Exactly solvable pieces for the spin-1 Heisenberg model on a partly bond-decorated deltoidal trihexagonal lattice, J = (1, 1, 1)

Spins 1 sit on the infinite deltoidal trihexagonal lattice with an extra site on each bond of one kind. Its 2D cell has twelve sites (A, B1 to B3, C1, C2, D1 to D6), and B1(−1,1) is B1 shifted by (−1,1) cells. Each cell's 18 bonds form three symmetry classes:
class 1, J₁ = 1: A–B1, A–B1(−1,1), A–B2, A–B2(0,1), A–B3, A–B3(−1,0) (original bonds, making a connected net)
class 2, J₂ = 1: B1–D2, B1–D3, B2–D4, B2–D6, B3–D1, B3–D5 (making three-site paths)
class 3, J₃ = 1: C1–D1(0,−1), C1–D2, C1–D4, C2–D3, C2–D5, C2–D6(1,0) (making three-arm stars)
H = Σ J Sᵢ·Sⱼ counts each bond once, with ħ = 1. Bound the ground-state energy per site, e.

Decimal bounds are rounded outwards (lower ones down, upper ones up). Gaps and percentages come from the printed numbers.

Let cₖ be the mean of ⟨S·S⟩ over class k. The classes have 1/2, 1/2 and 1/2 bonds per site, so e = (1/2)c₁ + (1/2)c₂ + (1/2)c₃. An operator inequality on a small piece, averaged over its symmetry copies, constrains c₁, c₂ and c₃ in any state. Minimizing e under such constraints gives a lower bound. A piece's sites are numbered as listed, and a sum of spins shares its letter with its quantum number.

Single bonds allow −2 ≤ c₁, c₂, c₃ ≤ 1, so e ≥ −3, with the optimum c = (−2, −2, −2).

Stars.
(a) On the three-arm star {C1, D2, D4, D1(0,−1)}, K = S₂+S₃+S₄ and T = S₁+K give S₁·K = (1/2)T(T+1) − (1/2)K(K+1) − 1, with minimum −4 at (K, T) = (3, 2) (next −3 at (2, 1), then −2 at (1, 0)). Its three bonds of class 3 give 3c₃ ≥ −4, which the last optimum's −6 violates.
(b) On the four-arm star {B1, A, D2, D3, A(1,−1)}, K = S₂+S₃+S₄+S₅ and T = S₁+K give S₁·K = (1/2)T(T+1) − (1/2)K(K+1) − 1, with minimum −5 at (K, T) = (4, 3) (next −4 at (3, 2), then −3 at (2, 1)). Its bonds 1–2, 1–5 (class 1) and 1–3, 1–4 (class 2) give 2c₁ + 2c₂ ≥ −5, which the last optimum's −8 violates.
By (a) and (b), e = (1/6)(3c₃) + (1/4)(2c₁ + 2c₂) ≥ −2/3 − 5/4 = −23/12, now at c = (−7/6, −4/3, −4/3).

Trial states give upper bounds.
Put B1, B2, B3, C1 and C2 down and A, D1, D2, D3, D4, D5 and D6 up in every cell. Then 6 of 6, 6 of 6 and 6 of 6 bonds are antiparallel, so c = (−1, −1, −1) and e ≤ −3/2 = −1.5.
On each antiparallel bond, with i up and j down, now apply exp(−2iθ SˣᵢSʸⱼ), and write s = sin θ, u = cos θ. These gates commute, and a partner of spin S shortens a site's mean spin by u^(2S). Summing 2S over a site's partners gives m = 12 (A), 8 (B1, B2, B3), 6 (C1, C2) and 4 (D1, D2, D3, D4, D5, D6). With g = uᵐ⁻¹, a gated bond's ⟨S·S⟩ is multiplied by gᵢgⱼ + s(gᵢ + gⱼ):
  c₁ = −u¹⁸ − su⁷ − su¹¹
  c₂ = −u¹⁰ − su³ − su⁷
  c₃ = −u⁸ − su³ − su⁵
At s = 0.15, c ≈ (−1.0857, −1.1759, −1.1997) and e ≤ −1.7306.

Each row keeps the pieces above it, except in the last column. Gaps run from the exact fractions above to the −1.7306 of the gated state, relative to its magnitude.
pieces added | inequalities kept for these pieces (the strongest for each left side) | e ≥ | gap | e ≥ from these and single bonds
single bonds | 6 | −3.0000 | 73% | −3.0000
stars | 7 | −1.9167 | 11% | −1.9167
Of the inequalities kept in all rows together, five aren't printed above, as no bound in the table needs them.

So −1.9167 ≤ e ≤ −1.7306. The gated state leaves slack 0.4009 in (a) and 0.4768 in (b). Multiplied by 1/6 and 1/4, that is 36% and 64% of the gap of 0.1861. With e ≤ −1.7306, the inequalities above force c₁ ≤ −0.127; c₂ ≤ −0.127; −1.334 ≤ c₃ ≤ −0.961.

Varying J₂ alone also uses:
  c₁ + 2c₂ ≥ −4, from equal weights on the three-arm star {B1, A, D2, D3}
  6c₁ ≥ −7, from equal weights on the six-arm star {A, B1, B2, B3, B2(0,1), B3(−1,0), B1(−1,1)}
The bound is then a broken line:
J₂ | optimal c | e ≥
0 to 1 | (−7/6, −4/3, −4/3) | −5/4 − (2/3)J₂
1 to 2 | (−1, −3/2, −4/3) | −7/6 − (3/4)J₂